A two-dimensional donor in a disc with a magnetic field and a Robin wall: Temple and Lehmann bounds

In effective atomic units, H = ½(−i∇ + A)² − 1/r acts in the 2D continuum region r < 6, with ∂ψ/∂r = −½ψ at r = 6. The vector potential A_φ = 0.05r describes a uniform field B = 0.1. States go as e^(imφ). Enclose E, the lowest level with m = −1. Levels are counted within that sector.

Bounds, including intermediate ones, are rounded outwards (lower ones down, upper ones up). Gaps and percentages come from the printed numbers.

If E < ρ ≤ E₂, the second level, then (H − E)(H − ρ) ≥ 0. That gives Temple's E ≥ ⟨H⟩ − variance/(ρ − ⟨H⟩) whenever ⟨H⟩ < ρ. Here ½(m/r + A_φ)² = 0.5/r² − 0.05 + 0.00125r². A polynomial with one node whose local energy Hψ/ψ is proved to exceed 0.036 shows that E₂ does too. Rounding down, take ρ = 0.03.

Put r = 6x and write the radial function as r f(x). On 0 < x < 1,
  Hf = [−25x f″ − 75f′ − (300 + 90x − 81x³)f]/(1800x).
The measure is x³ dx, and f needs f′(1) = −4f(1). The first three basis functions are
  f₁ = 5 − 4x,  Hf₁ = −(2/3)/x + 5/12 + (1/5)x + (9/40)x² − (9/50)x³
  f₂ = 6x − 5x²,  Hf₂ = −(1/4)/x − 4/9 + (8/15)x + (1/4)x² + (27/100)x³ − (9/40)x⁴
  f₃ = 7x² − 6x³,  Hf₃ = −7/9 + (1/12)x + (13/20)x² + (3/10)x³ + (63/200)x⁴ − (27/100)x⁵
i, j | ⟨fᵢ, fⱼ⟩ | ⟨fᵢ, Hfⱼ⟩ | ⟨Hfᵢ, Hfⱼ⟩
1, 1 | 11/12 | −2141/12600 | 14521201/302400000
1, 2 | 29/42 | −1529/14400 | 19667143/623700000
2, 2 | 31/56 | −1351/21600 | ≈0.0223357602
1, 3 | 23/42 | −36703/504000 | 720227/31185000
2, 3 | 11/24 | −323677/8316000 | ≈0.0184985148
3, 3 | 47/120 | −22921/1188000 | ≈0.0180168928

Alone, f₁ has ⟨H⟩ = −2141/11550 ≈ −0.1854 and variance 0.01802. Subtracting 0.01802/0.2154 ≈ 0.0837 gives E ≥ −0.2691.
The 2×2 secular equation ε² + 0.155363ε − 0.0210671 ≈ 0 has roots −0.24230 and 0.086944 (rounded up), so E ≤ −0.24230. Lehmann's vector, which maximizes the Temple bound, is near
  f = 3f₁ − f₂ = 15 − 18x + 5x²,
  Hf = −(7/4)/x + 61/36 + (1/15)x + (17/40)x² − (81/100)x³ + (9/40)x⁴,
with ⟨H⟩ = −72179/352350 ≈ −0.2049 and variance 0.01496. Subtracting 0.01496/0.2349 ≈ 0.0637 gives E ≥ −0.2686.
The 3×3 secular equation ε³ − 0.425618ε² − 0.152249ε + 0.00632192 ≈ 0 has roots −0.25836, 0.037871 and 0.64612 (rounded up), so E ≤ −0.25836. Lehmann's vector is near
  f = f₁ + 2f₂ − f₃ = 5 + 8x − 17x² + 6x³,
  Hf = −(7/6)/x + 11/36 + (71/60)x + (3/40)x² + (3/50)x³ − (153/200)x⁴ + (27/100)x⁵,
with ⟨H⟩ ≈ −0.168 and variance 0.01995. Subtracting 0.01995/0.198 ≈ 0.101 gives E ≥ −0.269.

More polynomials close the gap, which is given relative to Δ = E₂ − E ≈ 0.297:
functions | Ritz upper | Temple with Ritz's vector | Lehmann lower | gap/Δ | seconds
1 | −0.185 | −0.270 | −0.270 | 0.29 | 0.001
2 | −0.242 | −0.299 | −0.269 | 0.091 | 0.003
3 | −0.2583 | −0.2758 | −0.2679 | 0.032 | 0.004
4 | −0.2605 | −0.2627 | −0.2626 | 0.0071 | 0.005
6 | −0.2606663 | −0.2606725 | −0.2606709 | 1.5e-5 | 0.007
8 | −0.2606664674 | −0.2606664724 | −0.2606664707 | 1.1e-8 | 0.01

At ρ = 0.03, raising the lower bound from −0.2679 to −0.2606664707 closes 75% of the 3-function gap.

Local-energy bounds on the same level with ∂ψ/∂r = −σψ at r = 6:
σ | lower | upper
0 | −0.27714 | −0.27713
0.2 | −0.26781 | −0.26780
2 | −0.25092 | −0.25091
∞ (ψ = 0) | −0.24483 | −0.24482